Delsarte–Yudin bounds for 65 pure states on ℂP³ with the Riesz repulsion 1/r⁴

N = 65 pure states of a system with 4 levels act as classical particles. Unit vectors x and y have the distance r = √(1 − |⟨x,y⟩|²). The energy E sums 1/r⁴ over all 2080 pairs, and E₀ is its minimum.

Bounds are rounded outwards (lower ones down, upper ones up). Gaps come from the printed bounds, and shares of the gap are rounded so that they add up.

With t = |⟨x,y⟩|², a pair has f(t) = 1/(1 − t)². The zonal polynomials of ℂP³ are P₁ = (4t − 1)/3, P₂ = (15t² − 10t + 1)/6, P₃ = (56t³ − 63t² + 18t − 1)/10, P₄ = (210t⁴ − 336t³ + 168t² − 28t + 1)/15, … By the addition theorem, each structure factor S_k = 1 + (2/65) Σ_pairs P_k(t) is a sum of squares. For h = Σ c_k P_k,
E = 2112.5 c₀ − 32.5 h(1) + Σ_pairs (f − h) + 32.5 Σ_(k≥1) c_k S_k,
so E₀ ≥ 2112.5 c₀ − 32.5 h(1) if h ≤ f and c₁, c₂, … ≥ 0.

Where should h touch f? The uniform moments are ⟨t^j⟩ = 1/4, 1/10, 1/20, 1/35, … If S₁ to S_m vanished, a particle's 64 partners would have Σ t^j = 65⟨t^j⟩ − 1 = 61/4, 11/2, 9/4, 6/7, … up to j = m. Rule m, the Gauss or Radau quadrature for these sums, puts w partners at each root t of a polynomial. As f's derivatives are nonnegative, its Hermite interpolant there is an h ≤ f. Each has c_k ≥ 0, and proves E₀ ≥ 32.5 Σ w f. The last column is the rule's own 1 + Σ w P_(m+1)(t), which no real configuration can make negative. All entries are calculated from the unrounded t and w.
m | polynomial | t (w) | f(t) | lower bound | S_(m+1)
1 | 256t − 61 | 0.238 (64) | 1.723 | 3584 | −4.7
2 | t(61t − 22) | 0 (21.72), 0.361 (42.28) | 1.000, 2.446 | 4067 | −1.5
3 | 147t² − 74t + 5 | 0.080 (34.51), 0.423 (29.49) | 1.183, 3.004 | 4205.1 | 1.2
At m = 4, the rule has a root outside (0, 1). Rule 3 has S₅ = 2.1, S₆ = −0.019, S₇ = 1.2, S₈ = 1.3, S₉ = 0.86.

For an explicit h of degree 3, round the nodes to 0.1, 0.1, 0.4, 0.4 (doubled where h is tangent). Calculated unrounded and shown to 4 decimals, f's divided differences are
order 0: 1.2346, 1.2346, 2.7778, 2.7778
order 1: 2.7435, 5.144, 9.2593
order 2: 8.0018, 13.7174
order 3: 19.052
h = 1.2346 + 2.7435(t − 0.1) + 8.0018(t − 0.1)² + 19.052(t − 0.1)²(t − 0.4)
= 0.964 + 2.8578t − 3.4294t² + 19.052t³
= 2.2881 + 6.5525 P₁ + 7.2016 P₂ + 3.4021 P₃.
Here f − h = (t − 0.1)²(t − 0.4)² f⁽⁴⁾(ξ)/24 ≥ 0, h(1) = 19.444 and E₀ ≥ 4201.

Rule 3 violates S₆ ≥ 0. Linear programs go further, with h ≤ f proved in interval arithmetic.
degree | k > 3 held at S_k ≈ 0 | nearest shells t (w) with w ≥ 0.01, uncertified | lower bound | next S_k ≤ −0.002 (k ≤ 16) | seconds
6 | 6 | 0 (0.26), 0.081 (34.3), 0.423 (29.44) | 4205.3 | – | 0.05

The best of 1000 numerical descents has, numerically, 65 inequivalent sites, with t from 6×10⁻⁵ to 0.525. Its verified energy gives 4205.3 ≤ E₀ ≤ 4234.6. Random positions average 6240, so the correlation energy (the amount that the upper bound saves) is 2005. Relative to the correlation energy, the gap is 32% at degree 1, 8.4% at 2, 1.5% at 3 and 1.5% at 6.

Of the remaining gap of 29.3, Σ (f − h) supplies 60.5% (all shares are uncertified, and from unrounded values). Here the trial's pairs are assigned to the relaxed optimum's nearest shell in t:
r | partners, relaxed | partners, trial | share of gap
0.759 | 29.4 | 28.65 | 47.1%
0.958 | 34.3 | 26.31 | 12.5%
1.000 | 0.26 | 9.05 | 0.9%
The S_k supply 39.5%. Forbidding P_k at degree 6 adds the last column to the relative gap. A 0 means zero within the solvers' tolerance.
k | c_k | relaxed S_k | trial S_k | share of gap | loss
1 | 6.64 | 0 | 0.00018 | 0.1% | 93%
2 | 7.46 | 0 | 0.0013 | 1.1% | 30%
3 | 3.45 | 0 | 0.021 | 8.1% | 6.3%
4 | 0 | 1.2 | 1.5 | 0% | 0
5 | 0 | 2.0 | 1.3 | 0% | 0
6 | 0.385 | 0 | 0.70 | 30.2% | 0.011%

No slack term can exceed the gap, so a ground state has every r ≥ 0.39 (by interval bounds on the last f − h; the trial's least is 0.689) and S₁ ≤ 29.3/(32.5c₁) ≤ 0.14.